Which solvable potential comes closest to a cored logarithmic potential?

In the continuum in three dimensions, H = −∇² + V(r) (ħ = 1, mass ½), with V(r) = 2 ln(1 + r²). With n radial nodes, bound the levels (n = 0, ℓ = 1), (n = 1, ℓ = 0), (n = 1, ℓ = 1) and (n = 2, ℓ = 0) by pointwise comparison with solvable potentials. Errors, in brackets, are relative to the kinetic energy.

Bounds are rounded outwards (lower ones down, upper ones up). Errors and the gap come from the printed numbers.

Let U be V plus the centrifugal term. If U − W ≥ c everywhere, min–max puts each level above c plus W's level, and U − W ≤ c puts it below. Each c is proved in interval arithmetic, for rounded parameters. Only some of the forms tried are listed. On each side the last is the best, leaving aside any that barely improves on a simpler one. Errors are measured from the middle of the node count's interval.

For n = 0, ℓ = 1, U = 2 ln(1 + r²) + 2/r², and a validated node count gives 4.5157 < E < 4.5158, with a kinetic energy near 1.49.
- The Coulomb form, W = s(s − 1)/r² − b/r, has the level −b²/(2n + 2s)². With s = 2 and b = 4.81: W = 2/r² − 4.81/r and U − W ≥ 5.543, tightest at r ≈ 1.6. Adding −(4.81/4)² ≈ −1.446 gives E ≥ 4.09 (29%).
- The Pöschl–Teller form, W = α²s(s − 1)/sinh²(αr) − α²b(b + 1) sech²(αr), has the level −α²(b − s − 2n)² if b > s + 2n. With α = 0.4, s = 1.87 and b = 5.21: W = 0.260304/sinh²(0.4r) − 5.176656 sech²(0.4r) and U − W ≥ 6.2675, tightest at r ≈ 1.1 and 2.5. Adding −(0.4·3.34)² ≈ −1.7849 gives E ≥ 4.482 (2.3%).
- From below, the search found no gain from moving s away from 2 in the Coulomb form.
- The oscillator form, W = s(s − 1)/r² + b²r², has the level b(4n + 2s + 1). With s = 2 and b = 0.633: W = 2/r² + 0.400689r² and U − W ≤ 1.617, tightest at r ≈ 2.0. Adding 0.633·5 ≈ 3.165 gives E ≤ 4.79 (18%).
- The trigonometric Rosen–Morse form, W = s(s − 1)α²/sin²(αr) − bα cot(αr), has the level −b²/(2n + 2s)² + α²(n + s)² inside a wall at π/α. With α = 0.46, s = 2.67 and b = 6.29: W = 0.94350324/sin²(0.46r) − 2.8934 cot(0.46r) and U − W ≤ 4.4446, tightest at r ≈ 1.1 and 2.5. Adding 1.2282² − (6.29/5.34)² ≈ 0.1210 gives E ≤ 4.566 (3.4%).
- From above, the search found no gain from moving s away from 2 in the oscillator form.
The gap is 5.6%. This is how far the two best curves lie from U:
r | 0.74 | 1.2 | 1.9 | 2.7 | 3.6
probability inside r | 2% | 14% | 51% | 86% | 98%
Pöschl–Teller, below | 0.1208 | 0.0043 | 0.0191 | 0.0032 | 0.1357
trigonometric Rosen–Morse, above | 0.2143 | 0.0047 | 0.0171 | 0.0063 | 0.2154

For n = 1, ℓ = 0, U = 2 ln(1 + r²), and a validated node count gives 5.3589 < E < 5.3590, with a kinetic energy near 1.56.
- Pöschl–Teller, with α = 0.4, s = 0.96 and b = 5.7: W = −0.006144/sinh²(0.4r) − 6.1104 sech²(0.4r) and U − W ≥ 6.4685, tightest at r ≈ 0.49 and 3.1. Adding −(0.4·2.74)² ≈ −1.2012 gives E ≥ 5.267 (5.9%).
- Oscillator, with s = 1 and b = 0.494: W = 0.244036r² and U − W ≤ 2.452, tightest at r ≈ 2.7. Adding 0.494·7 ≈ 3.458 gives E ≤ 5.91 (35%).
- Trigonometric Rosen–Morse, with α = 0.48, s = 1.76 and b = 4.82: W = 0.30818304/sin²(0.48r) − 2.3136 cot(0.48r) and U − W ≤ 4.613, tightest at r ≈ 0.63 and 3.3. Adding 1.3248² − (4.82/5.52)² ≈ 0.993 gives E ≤ 5.61 (16%).

For n = 1, ℓ = 1, U = 2 ln(1 + r²) + 2/r², and a validated node count gives 6.2554 < E < 6.2555, with a kinetic energy near 1.69.
- Coulomb, with s = 2 and b = 7.79: W = 2/r² − 7.79/r and U − W ≥ 7.064, tightest at r ≈ 2.3. Adding −(7.79/6)² ≈ −1.686 gives E ≥ 5.37 (52%).
- Pöschl–Teller, with α = 0.32, s = 1.84 and b = 7.18: W = 0.15826944/sinh²(0.32r) − 6.01419776 sech²(0.32r) and U − W ≥ 7.3304, tightest at r ≈ 1.0 and 3.8. Adding −(0.32·3.34)² ≈ −1.1423 gives E ≥ 6.188 (4.0%).
- Oscillator, with s = 2 and b = 0.403: W = 2/r² + 0.162409r² and U − W ≤ 3.184, tightest at r ≈ 3.4. Adding 0.403·9 ≈ 3.627 gives E ≤ 6.82 (33%).
- Trigonometric Rosen–Morse, with α = 0.33, s = 2.91 and b = 8.55: W = 0.60527709/sin²(0.33r) − 2.8215 cot(0.33r) and U − W ≤ 5.8694, tightest at r ≈ 1.1 and 4.0. Adding 1.2903² − (8.55/7.82)² ≈ 0.4695 gives E ≤ 6.339 (4.9%).

For n = 2, ℓ = 0, U = 2 ln(1 + r²), and a validated node count gives 6.844 < E < 6.845, with a kinetic energy near 1.72.
- Pöschl–Teller, with α = 0.32, s = 0.94 and b = 7.81: W = −0.00577536/sinh²(0.32r) − 7.04574464 sech²(0.32r) and U − W ≥ 7.529, tightest at r ≈ 0.50 and 4.4. Adding −(0.32·2.87)² ≈ −0.843 gives E ≥ 6.68 (9.6%).
- Oscillator, with s = 1 and b = 0.343: W = 0.117649r² and U − W ≤ 3.785, tightest at r ≈ 4.0. Adding 0.343·11 ≈ 3.773 gives E ≤ 7.56 (42%).
- Trigonometric Rosen–Morse, with α = 0.34, s = 2.05 and b = 6.88: W = 0.248829/sin²(0.34r) − 2.3392 cot(0.34r) and U − W ≤ 5.967, tightest at r ≈ 0.71 and 4.8. Adding 1.377² − (6.88/8.1)² ≈ 1.175 gives E ≤ 7.15 (18%).

By these comparisons, the step from (n = 0, ℓ = 1) up to (n = 1, ℓ = 0) is between 0.70 and 1.13, which proves their order.